A moment bootstrap for the attractive Hubbard model on the trimerized chain at n = 1

Spin-½ electrons move on an infinite one-dimensional lattice with sites A, B and C in each cell. Each cell's bonds, with the far end's cell offset in brackets, are of two types:
  α (in trimers): A–B, B–C, with t = 1
  β (between trimers): C–A(1), with t = 0.5
Each site has two bonds.

  H = −Σ_bonds t T_ij + Σ_sites (U/2) q_i²,

with T_ij = Σ_σ (c†_iσ c_jσ + h.c.) and q_i = n_i − 1. Here U = −1. There is n = 1 electron per site, and e is the ground-state energy per site. Which families of operators raise the lower bound on e most?

Bounds on e are rounded outwards (lower ones down, upper ones up). Gaps and percentages come from the rounded bounds.

For any operators O_a, the matrix ⟨O_a† O_b⟩ is positive semidefinite. The expectation values (moments) of a ground state averaged over the symmetries of H, particle–hole included, obey this. So the least energy of all symmetric moments that do, and that have the given density, is a lower bound, which a sum of squares certifies. Sites are named by position, so B1 is site B of cell 1. The equations of motion
  [c↑(A1), H] = −0.5 c↑(C0) − (n↓(A1) − ½) c↑(A1) − c↑(B1),
  [c↑(B0), H] = −[c↑(A0) + c↑(C0)] − (n↓(B0) − ½) c↑(B0)
suggest which O to try.

Positive density matrices on single bonds, kept throughout, give e ≥ −1.93532. At that optimum the amplitudes g = ⟨c†_i↑ c_j↑⟩ around site A have Σg² = 2 × 0.4945² ≈ 0.489, above Pauli's limit ⟨n↑⟩(1 − ⟨n↑⟩) = 0.500 × 0.500 ≈ 0.250. Operators are taken from windows: those of radius 0 to 8, counted in bonds, around the sites C0 A1 hold 2, 4, 6, 8, …, 16 and 18 sites. Taking as O every c_i and c†_i in the largest window gives −1.51894. That optimum has Σg² = 0.339² + 0.272² ≈ 0.189. The site is empty, spin up, spin down or doubly occupied with probabilities 0.434, 0.066, 0.066 and 0.434, for which Cauchy–Schwarz allows 0.066(√0.434 + √0.434)² ≈ 0.115, so no state has these moments. Adding b_iσ = (2n_i,−σ − 1)c_iσ gives −1.38153. With windows of radius 0, 1, 2, 3, 5 and 8 this bound is −1.93532, −1.64760, −1.40860, −1.39196, −1.38395 and −1.38153.

Upper bounds come from trial states. Uncorrelated sites, filled at random so as to minimize just the on-site terms, have energy −0.5. A BCS state (on-site pair amplitudes up to 0.11) gives e ≤ −1.33296. Matrix-product states of bond dimension 16, 40 and 100 give e ≤ −1.35041, −1.35361 and −1.35408. A gap is the distance from a lower bound to −1.35408, relative to the energy −0.5 + 1.35408 = 0.85408 gained over the uncorrelated sites.

Each round now tries every remaining family and keeps the best. One-site operators fill the window of radius 6, and the others that of radius 5, which has 11 bonds. Here a pair i, j is a bond; a triple i, j, k is any three connected sites; l is two bonds from i; S is the spin. Adjoints and all spin components are included. The 4-site ρ is the density matrix of the sites B0 C0 A1 B1. A ground state also has ⟨[H, O]⟩ = 0, which is tried for number-conserving O of low degree whose equation needs no new moments. Trials above a size limit were skipped. Each entry is the rise of the rounded lower bound, in percent of the distance 0.02745 from −1.38153 to the upper bound, and 0 stands for anything under 0.05.
family | new moments at first | round 1 | round 2 | round 3 | round 4 | round 5 | round 6
{n_i, n_i², S_i, c†_i c_j} | 166 | 1.1 | 0 | 5.8 | 0.3 | 0 | 0.1
{c_i c_i, c_i c_j} | 58 | 0 | 0 | 5.0 | 0.1 | 0.1 | 0.1
q_i c_j | 105 | 14.1 | 10.1 | 13.2 | kept | kept | kept
S_i c_j | 134 | 27.9 | kept | kept | kept | kept | kept
c†_i c_j c_j | 104 | 11.5 | 11.0 | 9.3 | 6.8 | not tried | not tried
S_i S_j | 52 | 0 | 0 | 0 | 0 | 0 | 0
S_i b_j | 134 | 14.4 | 13.0 | 5.1 | not tried | not tried | not tried
c†_i c_j c_k | 481 | 7.8 | 21.3 | kept | kept | kept | kept
q_i q_j c_k | 211 | 0 | 0 | 5.0 | not tried | not tried | not tried
c_i c_j c_k | 48 | 0 | 0 | 6.4 | 0 | 0 | 0
c†_i c_l | 68 | 0 | 0 | 0 | 0 | 0 | 0
q_i c_l | 103 | 19.3 | 8.6 | 7.2 | 6.8 | kept | kept
4-site ρ | 264 | 3.9 | 2.9 | 6.4 | 0.3 | not tried | not tried
⟨[H, O]⟩ = 0 | 0 | 0 | 2.3 | 6.8 | 0.7 | 0.2 | kept
Once S_i c_j is in, the gain from c†_i c_j c_k grows from 7.8% to 21.3%. Once c†_i c_j c_k is in, the gain from c_i c_j c_k grows from 0% to 6.4%.

In the ladder each row adds to those above it. The last columns are some uncertified means at one optimum. Sums and limits use their unrounded values.
added | moments | largest matrix | seconds for this solve alone | lower bound | gap | q_i² on A and C | T_ij on α | T_ij on β | S_i·S_j on α | S_i·S_j on β | Σg² | its Cauchy–Schwarz limit
bonds only | 14 | 4 | <0.1 | −1.93532 | 68% | 0.574 | 1.978 | 1.978 | −0.319 | −0.319 | 0.489 | 0.244
c_i | 29 | 18 | <0.1 | −1.51894 | 19% | 0.868 | 1.355 | 1.089 | −0.099 | −0.080 | 0.189 | 0.115
b_i | 67 | 36 | <0.1 | −1.38153 | 3.2% | 0.693 | 1.347 | 0.909 | −0.193 | −0.125 | 0.165 | 0.213
S_i c_j | 201 | 58 | <0.1 | −1.37388 | 2.3% | 0.664 | 1.340 | 0.963 | −0.136 | −0.062 | 0.170 | 0.223
c†_i c_j c_k | 881 | 118 | 0.9 | −1.36804 | 1.6% | 0.641 | 1.345 | 0.960 | −0.142 | −0.064 | 0.171 | 0.230
q_i c_j | 1157 | 140 | 2 | −1.36442 | 1.2% | 0.627 | 1.347 | 0.966 | −0.145 | −0.065 | 0.172 | 0.234
q_i c_l | 1466 | 160 | 3 | −1.36254 | 0.99% | 0.621 | 1.347 | 0.970 | −0.145 | −0.067 | 0.172 | 0.235
⟨[H, O]⟩ = 0 | 1466 | 160 | 3 | −1.36248 | 0.98% | 0.621 | 1.350 | 0.961 | −0.146 | −0.066 | 0.172 | 0.235
{n_i, n_i², S_i, c†_i c_j} | 1599 | 160 | 3 | −1.36244 | 0.98% | 0.620 | 1.350 | 0.961 | −0.146 | −0.066 | 0.172 | 0.236
A spin with two neighbours has Σ_j S_i·S_j ≥ −1. In the row 'b_i', site A holds a spin with probability 0.307, which allows −0.307, yet the sum is −0.318. The later rows respect this to 0.01 at that site.

From the bound −1.36244 after round 6, leaving out c_i costs 0.02072; b_i costs 0.00847; c†_i c_j c_k costs 0.00357; q_i c_j costs 0.00259; q_i c_l costs 0.00168; S_i c_j costs 0.00116; ⟨[H, O]⟩ = 0 costs 0.00010; {n_i, n_i², S_i, c†_i c_j} costs 0.00004.

The gap 0.00836 of the best bound splits among the terms of H by the difference of their uncertified means:
term | coefficient per site | mean in the bound | in the best trial state | part of the gap
q_i² on A and C | −1/3 | 0.6202 | 0.6042 | 0.0053
q_i² on B | −1/6 | 0.5748 | 0.5689 | 0.0010
T_ij on α bonds | −2/3 | 1.3496 | 1.3490 | 0.0004
T_ij on β bonds | −1/6 | 0.9610 | 0.9510 | 0.0017

Result: −1.36244 ≤ e ≤ −1.35408, a gap of 0.98%. The best mean-field energy found, −1.33296, is too high by 0.02112 to 0.02948.